Ground-state phase diagram of the Ising model on the rectangular lattice

The infinite rectangular lattice consists of the integer points (x, y), with metric R² = x² + 2y². Each site has a spin σ = ±1, and H = Σ J σᵢσⱼ, counting each pair once, with couplings labelled by symmetry class.

class | R² | example | pairs per site
1 | 1 | (0,0) to (1,0) | 1
2 | 2 | (0,0) to (0,1) | 1
4 | 4 | (0,0) to (2,0) | 1
7 | 9 | (0,0) to (1,2) | 2

Bound the ground-state energy per site, E₀, for all real J₁, J₂, J₄ and J₇.

With spatial averages C = ⟨σᵢσⱼ⟩, the energy per site is E = J₁C₁ + J₂C₂ + J₄C₄ + 2J₇C₇. An inequality that holds in every state of a small cluster can be averaged over all the cluster's symmetry images. That makes it a linear constraint on these moments in any configuration, periodic or not. Below, a, b, c, … are the values on a cluster's sites, in order, and brackets give the classes of their pairs.

On the straight row a (0,0), b (1,0), c (2,0) [ab, bc in class 1; ac in 4], ⟨(a−b+c)²⟩ = 3 − 4C₁ + 2C₄ ≥ 1, as the sum is odd, so L₁ = 1 − 2C₁ + C₄ ≥ 0.
On the triangle a (0,0), b (2,0), c (1,2) [ab in 4; ac, bc in 7], (a+b−c)² ≥ 1 gives L₂ = 1 + C₄ − 2C₇ ≥ 0.
On the sites of L₂, (a+b+c)² ≥ 1 gives L₃ = 1 + C₄ + 2C₇ ≥ 0.
On the sites of L₁, (a+b+c)² ≥ 1 gives L₄ = 1 + 2C₁ + C₄ ≥ 0.
On a (1,0), b (0,0), c (0,1), d (0,2) [ab in 1; bc, cd in 2; da in 7], one of a = b, b = c, c = d, d ≠ a must fail. Their failure rates obey (1 − C₁)/2 + 2(1 − C₂)/2 + (1 + C₇)/2 ≥ 1, or L₅ = 2 − C₁ − 2C₂ + C₇ ≥ 0.
On the parallelogram a (1,0), b (0,0), c (0,−1), d (1,1) [ab in 1; bc, da in 2; cd in 7], one of a = b, b ≠ c, c ≠ d, d ≠ a must fail. Their failure rates obey (1 − C₁)/2 + 2(1 + C₂)/2 + (1 + C₇)/2 ≥ 1, or L₆ = 2 − C₁ + 2C₂ + C₇ ≥ 0.
On the parallelogram a (1,0), b (1,1), c (0,−1), d (0,0) [da in 1; ab, cd in 2; bc in 7], one of a = b, b = c, c = d, d ≠ a must fail. Their failure rates obey 2(1 − C₂)/2 + (1 − C₇)/2 + (1 + C₁)/2 ≥ 1, or L₇ = 2 + C₁ − 2C₂ − C₇ ≥ 0.
On a (1,0), b (0,2), c (0,1), d (0,0) [da in 1; bc, cd in 2; ab in 7], one of a = b, b ≠ c, c ≠ d, d ≠ a must fail. Their failure rates obey (1 − C₇)/2 + 2(1 + C₂)/2 + (1 + C₁)/2 ≥ 1, or L₈ = 2 + C₁ + 2C₂ − C₇ ≥ 0.

These, with the obvious 1 − C₄ ≥ 0, enclose a polytope with 8 vertices. As E is linear, its least value at a vertex bounds E₀ from below.

vertex | k with Lₖ = 0 | C₁ | C₂ | C₄ | C₇ | E
I | 1, 2, 5, 7 | 1 | 1 | 1 | 1 | J₁ + J₂ + J₄ + 2J₇
II | 1, 2, 6, 8 | 1 | −1 | 1 | 1 | J₁ − J₂ + J₄ + 2J₇
III | 3, 4, 5, 7 | −1 | 1 | 1 | −1 | J₂ + J₄ − J₁ − 2J₇
IV | 3, 4, 6, 8 | −1 | −1 | 1 | −1 | J₄ − J₁ − J₂ − 2J₇
V | 1, 3, 5, 6 | 1 | 0 | 1 | −1 | J₁ + J₄ − 2J₇
VI | 1, 2, 3, 4, 5, 7 | 0 | 1 | −1 | 0 | J₂ − J₄
VII | 1, 2, 3, 4, 6, 8 | 0 | −1 | −1 | 0 | −J₂ − J₄
VIII | 2, 4, 7, 8 | −1 | 0 | 1 | 1 | J₄ + 2J₇ − J₁

Periodic structures realize these:
I: σ = +1 everywhere.
II: σ = −1 only where y ≡ 0 mod 2 (2-site cell).
III: σ = −1 only where x ≡ 0 mod 2 (2-site cell).
IV: σ = −1 only where x + y ≡ 0 mod 2 (2-site cell).
V: σ = −1 only where y ≡ 0, 1 mod 4 (4-site cell).
VI: σ = −1 only where x ≡ 0, 1 mod 4 (4-site cell).
VII: σ = −1 only where x + 2y ≡ 0, 1 mod 4 (4-site cell).
VIII: σ = −1 only where 2x + y ≡ 0, 1 mod 4 (4-site cell).

As all 8 are realized, the bound is always exact. A realized vertex is a ground state wherever no adjacent vertex (in brackets) is lower, for example:
VI: J₁ + 2J₄ + 2J₇ ≥ 0 (I), 2J₄ ≥ J₁ + 2J₇ (III), J₁ + 2J₄ ≥ J₂ + 2J₇ (V), J₂ ≤ 0 (VII), 2J₄ + 2J₇ ≥ J₁ + J₂ (VIII).
VII: J₁ + 2J₄ + 2J₇ ≥ 0 (II), 2J₄ ≥ J₁ + 2J₇ (IV), J₁ + J₂ + 2J₄ ≥ 2J₇ (V), J₂ ≥ 0 (VI), J₂ + 2J₄ + 2J₇ ≥ J₁ (VIII).
VIII: 2J₁ + J₂ ≥ 0 (I), 2J₁ ≥ J₂ (II), J₂ ≥ 4J₇ (III), J₂ + 4J₇ ≤ 0 (IV), J₁ + J₂ ≥ 2J₄ + 2J₇ (VI), J₁ ≥ J₂ + 2J₄ + 2J₇ (VII).

The last table starts from the box in which each moment has its own range, and admits the Lₖ by cluster size. It counts the region's vertices and those that a structure realizes. The searches whose results were kept took 0.4 s.

inequalities | vertices | realized | relative volume
none | 16 | 4 | 4.00
up to 3 sites | 10 | 6 | 1.33
up to 4 sites | 8 | 8 | 1.00